Moment hierarchy for the spin-1/2 Heisenberg model on the J₁–J₂–J₃ square lattice, J = (−1, 0.2, 1)

Spins 1/2 sit on the infinite J₁–J₂–J₃ square lattice. Its 2D cell has one site (A), and A(1,0) is A shifted by (1,0) cells. Each cell's six bonds form three symmetry classes:
class 1, J₁ = −1: A–A(1,0), A–A(0,1) (first neighbours, making a connected net)
class 2, J₂ = 0.2: A–A(1,1), A–A(1,−1) (second neighbours, making separate nets)
class 3, J₃ = 1: A–A(2,0), A–A(0,2) (third neighbours, making separate nets)
H = Σ J Sᵢ·Sⱼ counts each bond once, with ħ = 1. Bound the ground-state energy per site, e.

Bounds and proved ranges are rounded outwards (lower ends down, upper ends up). Gaps and percentages come from the printed numbers.

Let c₁, c₂, c₃ be the means of ⟨S·S⟩ over each class. Then e = −2c₁ + 0.4 c₂ + 2c₃. Adding angular momenta shows −c₁ ≥ −1/4 on a bond, 4c₃ ≥ −3/2 on a four-arm star (A, A(2,0), A(−2,0), A(0,2), A(0,−2)) and 4c₂ + 4c₃ ≥ −2 on a square pyramid (A, A(1,1), A(−1,−1), A(1,−1), A(−1,1)). Multiplying by 2, 0.4 and 0.1 and summing gives e ≥ −1.3000.

Any state bounds e from above. These repeat a unit along the given cell vectors, perhaps with commuting or disjoint gates on top, so that interval arithmetic can evaluate them on the infinite lattice.
optimized unit | repeated by | e ≤
five unentangled spins | (2,−3) (1,1) | −0.5494
five spins with 30 commuting gates exp(−iθSᶻSᶻ), one a bond, in local axes | (2,−3) (1,1) | −0.6566
one 15-site cluster | (4,1) (1,4) | −0.6364
one 15-site cluster joined by three 4-site and one 3-site gate | (3,3) (2,−3) | −0.6663

The matrix ⟨P†Q⟩ over any list of operators is positive semidefinite in every state. A ground state averaged over symmetries keeps its energy, so entries can be equated under translations and 8 point operations, and many vanish or coincide by spin symmetries and time reversal. Optimizing over the remaining entries, or moments, is a semidefinite program, whose dual certificate is verified in interval arithmetic. The list is centred on A, with 1 included, and reach is the sum of an operator's sites' distances from the centre, in bonds. For example, with A, A(1,0), A(1,1) as sites 0 to 2, the matrix's real part, summed over components, includes
P \ Q | S₀ | S₁ | S₂ | iS₀×S₁ | iS₀×S₂
S₀ | 3/4 | c₁ | c₂ | −c₁ | −c₂
S₁ | c₁ | 3/4 | c₁ | c₁ | 0
S₂ | c₂ | c₁ | 3/4 | 0 | c₂
iS₀×S₁ | −c₁ | c₁ | 0 | 3/8 − (1/2)c₁ | (1/2)c₁
iS₀×S₂ | −c₂ | 0 | c₂ | (1/2)c₁ | 3/8 − (1/2)c₂

rung | operators added (how many) | moments | e ≥ | relative gap to −0.6663 | uncertified c₁, c₂, c₃ | seconds
1 | Sᵢ to reach 1 (13) | 8 | −1.6705 | 151% | 0.17, 0.04, −0.67 | <0.1
2 | Sᵢ to reach 3 (85) | 48 | −1.6705 | 151% | 0.17, 0.04, −0.67 | <0.1
3 | Sᵢ·Sⱼ on bonds to reach 2 (42) | 102 | −1.0959 | 64% | 0.07, −0.004, −0.48 | 0.1
4 | Sᵢ×Sⱼ on bonds to reach 3 (114) | 429 | −0.7932 | 19% | 0.07, 0.004, −0.33 | 0.7
5 | rank-2 SᵢSⱼ on bonds to reach 2 (42) | 429 | −0.7932 | 19% | 0.07, 0.004, −0.33 | 0.6
6 | products of spins two steps apart to reach 2 (192) | 1188 | −0.7796 | 17% | 0.06, 0.004, −0.33 | 3
7 | Sᵢ to reach 5 (221); Sᵢ·Sⱼ on bonds to reach 6 (410); Sᵢ×Sⱼ on bonds to reach 4 (178); rank-2 SᵢSⱼ on bonds to reach 6 (410) | 5222 | −0.7701 | 16% | 0.06, 0.004, −0.32 | 88
Rank 2 is the symmetric traceless part of the tensor product, and pairs two steps apart get all three products. The levels of a four-arm star require 4c₃ ≥ −1.5, but rungs 1, 2 and 3 have −2.68, −2.68 and −1.92. Rung 4 has −1.32.

Starting from rung 6's −0.7796, each group of operators is either dropped or extended by one shell, and the extensions' gains were used to choose rung 7:
operators | e ≥ if dropped | next reach (how many) | moments | e ≥ if extended
Sᵢ | −0.8153 | 4 (145) | 1220 | −0.7732
Sᵢ·Sⱼ on bonds | −0.7796 | 3 (114) | 1456 | −0.7795
Sᵢ×Sⱼ on bonds | −0.8094 | 4 (178) | 1736 | −0.7795
rank-2 SᵢSⱼ on bonds | −0.7796 | 3 (114) | 1456 | −0.7795
products of spins two steps apart | −0.7932 | 3 (576) | 2653 | −0.7791
Dropping Sᵢ costs most, 0.0357 or 32% of that rung's gap. Of the extensions that were run, that of Sᵢ gains most, 0.0064 or 5.6% of that rung's gap. Adding Sᵢ·Sⱼ on bonds gained 0.5746 at first, but none of that is lost by dropping them now.

Rung 7 raises the −1.3000 worked out above to −0.7701, with a separate certificate that isn't printed. So −0.7701 ≤ e ≤ −0.6663, which is 0.1169 to 0.2207 below the unentangled state's −0.5494. Diagonalizing 15 sites with periods (3,3) (2,−3) gives an uncertified −0.7463. Minimizing and maximizing a mean under rung 6 and e ≤ −0.6663 bounds it too.
symmetry-averaged mean | rung 7, uncertified | best trial state | proved range
c₁ | 0.062 | 0.057 | −0.019 to 0.133
c₂ | 0.004 | 0.017 | −0.073 to 0.068
c₃ | −0.324 | −0.280 | −0.354 to −0.209
S·S on A–A(2,1) (2 steps) | −0.049 | not run | −0.125 to 0.032
S·S on A–A(2,2) (2 steps) | 0.182 | not run | ≥ −0.009
S·S on A–A(3,2) (3 steps) | 0.101 | not run | ≥ −0.127
S·S on A–A(4,1) (3 steps) | 0.029 | not run | not run
S·S on A–A(4,3) (4 steps) | −0.078 | not run | not run

At other values of J₂, rung 6 and a state with commuting gates, its repeating unit and angles chosen afresh for each row, give these bounds, beside the rung's uncertified means:
J₂ | e ≥ | e ≤ | relative gap | c₁ | c₂ | c₃ | S·S on A–A(2,1)
−0.4 | −0.7965 | −0.6838 | 16% | 0.08 | 0.02 | −0.31 | −0.06
−0.2 | −0.7883 | −0.6737 | 17% | 0.07 | 0.02 | −0.32 | −0.05
0 | −0.7826 | −0.6646 | 18% | 0.07 | 0.01 | −0.32 | −0.05
0.4 | −0.7792 | −0.6496 | 20% | 0.06 | −0.003 | −0.33 | −0.05
0.6 | −0.7819 | −0.6438 | 21% | 0.06 | −0.01 | −0.33 | −0.05
1 | −0.7983 | −0.6597 | 21% | 0.05 | −0.03 | −0.31 | −0.05